One hole at infinite repulsion on a graph of six sites and ten bonds

Five electrons, at most one to a site, move with the hopping T for each spin, whose one-particle matrix is also called T. For this Hamiltonian H, enclose the lowest eigenvalue E₀, and compare it with the fully polarized states, for
  (a) T = (3c₁†c₂ + 3c₁†c₃ + 3c₂†c₃ + c₂†c₄ + c₂†c₅ + 3c₃†c₄ + 3c₃†c₅ + c₃†c₆ + c₄†c₆ + c₅†c₆ + h.c.)
  (b) T = (3c₁†c₂ + 3c₁†c₃ + 2c₂†c₃ + 3c₂†c₄ + 3c₂†c₅ + 3c₃†c₄ + 3c₃†c₅ + 3c₃†c₆ + c₄†c₆ + c₅†c₆ + h.c.)
  (c) T = (2c₁†c₂ + c₁†c₃ + 2c₂†c₃ + 3c₂†c₄ + 3c₂†c₅ + 3c₃†c₄ + 3c₃†c₅ + c₃†c₆ + 2c₄†c₆ + 2c₅†c₆ + h.c.)
  (d) T = (2c₁†c₂ + 3c₁†c₃ + 3c₂†c₃ + 2c₂†c₄ + 2c₂†c₅ + c₃†c₄ + c₃†c₅ + 3c₃†c₆ + 2c₄†c₆ + 2c₅†c₆ + h.c.)

Bounds are rounded outwards (lower ones down, upper ones up). Percentages come from the rounded numbers as printed.

(a) Split a state by the hole's site. Each hop maps one part unitarily onto another, so by Cauchy–Schwarz the energy is at least that of one particle whose amplitudes are the parts' norms, with every hopping negative (Nagaoka). For a positive vector, the least ratio of image to vector bounds that matrix from below. The negative hoppings map (16, 18, 23, 12, 12, 6) to (−123, −141, −180, −93, −93, −47), so E₀ ≥ −47/6 ≥ −7.8334.

Among polarized electrons the hole moves with −T. Here −T already has only negative hoppings, so a polarized state is a ground state. The amplitudes (5, 6, 8, 4, 4, 2) go to (−42, −47, −59, −32, −32, −16), and ⟨H⟩ = −1252/161 ≤ −7.7763.

Hence −7.8334 ≤ E₀ ≤ −7.7763, a gap of 0.73% of the trial energy's depth below the spectrum's mean (at 0). Numerically (uncertified) E₀ ≈ −7.7881, so the lower bound has 79% of the slack.

(b) The negative hoppings map (13, 18, 21, 14, 14, 10) to (−117, −165, −189, −127, −127, −91), so E₀ ≥ −55/6 ≥ −9.1667.

Here −T already has only negative hoppings, so a polarized state is a ground state. The amplitudes (6, 8, 9, 6, 6, 4) go to (−51, −72, −82, −55, −55, −39), and ⟨H⟩ = −2436/269 ≤ −9.0557.

Hence −9.1667 ≤ E₀ ≤ −9.0557, a gap of 1.2% of the trial energy's depth below the spectrum's mean (at 0). Numerically E₀ ≈ −9.0649, so the lower bound has 92% of the slack.

(c) The negative hoppings map (6, 16, 16, 14, 14, 9) to (−48, −128, −131, −114, −114, −72), so E₀ ≥ −131/16 = −8.1875.

Here −T already has only negative hoppings, so a polarized state is a ground state. The amplitudes (3, 9, 9, 8, 8, 5) go to (−27, −72, −74, −64, −64, −41), and ⟨H⟩ = −2624/324 = −656/81 ≤ −8.0987.

Hence −8.1875 ≤ E₀ ≤ −8.0987, a gap of 1.1% of the trial energy's depth below the spectrum's mean (at 0). Numerically E₀ ≈ −8.1025, so the lower bound has 96% of the slack.

(d) The negative hoppings map (8, 11, 13, 7, 7, 9) to (−61, −83, −98, −53, −53, −67), so E₀ ≥ −61/8 = −7.625.

Here −T already has only negative hoppings, so a polarized state is a ground state. The amplitudes (6, 8, 9, 5, 5, 6) go to (−43, −59, −70, −37, −37, −47), and ⟨H⟩ = −2012/267 ≤ −7.5355.

Hence −7.625 ≤ E₀ ≤ −7.5355, a gap of 1.2% of the trial energy's depth below the spectrum's mean (at 0). Numerically E₀ ≈ −7.5425, so the lower bound has 92% of the slack.